Exact dimer ground states of a spin-(1, 1, ½) chain with one dimer and a lone spin per cell

Each cell n ∈ ℤ has spins aₙ, bₙ and cₙ of lengths 1, 1 and ½ (ħ = 1), in that order. With Tₙ = aₙ + bₙ,

H = D + λV, D = Σₙ 0.5 Tₙ², V = Σₙ [aₙ·Tₙ₊₁ − cₙ·Tₙ + 2 aₙ₊₁·Tₙ].

Singlets on these dimers have energy 0. Bracket the range −λ₋ ≤ λ ≤ λ₊ in which no state is lower.

Bounds are rounded outwards (lower ones down, upper ones up), but values after ≈ are rounded to the nearest. Percentages come from the printed bounds.

If C is a spin, or a sum of spins, outside a dimer of total spin T, and has length at most ℓ, then −r T²/2 ≤ C·T ≤ ℓ T²/2, with r = 1 for ℓ = ½ and ℓ + 1 otherwise, the triplet being the worst case. H ≥ 0 as long as each dimer's term in D pays for its terms in λV.

For λ > 0, the terms of V, grouped by dimer, obey (aₙ₋₁ + aₙ₊₁)·Tₙ + aₙ₊₁·Tₙ − cₙ·Tₙ ≥ −(3 + 2 + 1/2) Tₙ²/2, so λ₊ ≥ 2/11. H is also the sum of the translates of

(1/3) T₁² + (1/6) T₂² + λ[a₁·T₂ − c₁·T₁ + 2 a₂·T₁],

which on a₁…b₂ first turns negative at |λ| = 0.2257 for total spin ½, 0.1997 for 3/2, 0.3036 for 5/2 and 0.9696 for 7/2 (and no sooner for any other), so λ₊ ≥ 0.199.

Any state with ⟨λV⟩ < 0 wins once |λ| > ⟨D⟩/|⟨V⟩|. Trial states that gained little or nothing are left out. As a product state that repeats every two cells, couple b₁ + a₃ (spin 2) with a₂ to total spin 1, pointing up, so that, for example, ⟨b₁·a₂⟩ = −3/2, ⟨bᶻ₁⟩ = 3/4 and ⟨aᶻ₂⟩ = −1/2; point c₁ up and b₂, c₂ down. Per cell this has ⟨D⟩ = 81/32 and ⟨V⟩ = −51/8, so λ₊ ≤ 27/68 ≈ 0.3971. The best state of a finite run, with singlets and unpolarized lone spins elsewhere, gives λ₊ ≤ 0.3832 on a₁…b₂ (total spin 3/2), 0.3663 on a₁…c₂ (2), 0.3055 on a₁…b₃ (2) and 0.3012 on a₁…c₃ (5/2). Matrix-product states of bond dimension χ give λ₊ ≤ 1.2608/4.2726 ≤ 0.2951 (χ = 4), 0.7865/2.9063 ≤ 0.2707 (χ = 8), 0.4660/1.7738 ≤ 0.2628 (χ = 16) and 0.4399/1.6786 ≤ 0.2621 (χ = 32). Sharing each term among its copies in a cluster, equally or optimally, gives these lower bounds on λ₊:

best cluster tried of each length | equal shares | optimized | short of 0.2621 by | time
a₁…b₂ | 0.191 | 0.199 | 24% | 0.03 s
a₁…c₂ | 0.196 | 0.200 | 24% | 0.04 s
a₁…a₃ | 0.189 | 0.213 | 19% | 0.09 s
a₁…b₃ | 0.203 | 0.234 | 11% | 0.5 s
a₁…c₃ | 0.208 | 0.235 | 10% | 2 s

So 0.235 ≤ λ₊ ≤ 0.2621. The lower bound comes from the row a₁…c₃, and the upper from the state with χ = 32, by separate certificates that are not printed.

For λ < 0, the terms of −V, grouped by dimer, obey cₙ·Tₙ − (aₙ₋₁ + aₙ₊₁)·Tₙ − aₙ₊₁·Tₙ ≥ −(1 + 2 + 1) Tₙ²/2, so λ₋ ≥ 1/4. H is also the sum of the translates of

0.375 T₁² + 0.125 T₂² + λ[a₁·T₂ − c₁·T₁ + 2 a₂·T₁],

which on a₁…b₂ first turns negative at |λ| = 0.2699 for total spin ½, 0.2994 for 3/2, 0.3477 for 5/2 and 0.4068 for 7/2 (and no sooner for any other), so λ₋ ≥ 0.269.

As a product state that repeats every cell, point a₁, b₁ up and c₁ down. Per cell this has ⟨D⟩ = 3 and ⟨V⟩ = 7, so λ₋ ≤ 3/7 ≈ 0.4286. Finite runs give λ₋ ≤ 0.4205 on a₁…c₂ (total spin 0), 0.3652 on a₁…b₃ (0) and 0.3620 on a₁…c₃ (½). Matrix-product states give λ₋ ≤ 1.4520/4.1219 ≤ 0.3523 (χ = 4), 0.8892/2.7528 ≤ 0.3231 (χ = 8), 0.6702/2.1188 ≤ 0.3164 (χ = 16) and 0.6638/2.1054 ≤ 0.3153 (χ = 32). Clusters give these lower bounds on λ₋:

best cluster tried of each length | equal shares | optimized | short of 0.3153 by | time
a₁…b₂ | 0.229 | 0.269 | 15% | 0.02 s
a₁…c₂ | 0.257 | 0.269 | 15% | 0.03 s
a₁…a₃ | 0.260 | 0.280 | 11% | 0.09 s
a₁…b₃ | 0.243 | 0.295 | 6.4% | 0.5 s
a₁…c₃ | 0.267 | 0.297 | 5.8% | 2 s

So 0.297 ≤ λ₋ ≤ 0.3153. The lower bound comes from the row a₁…c₃, and the upper from the state with χ = 32, by separate certificates that are not printed.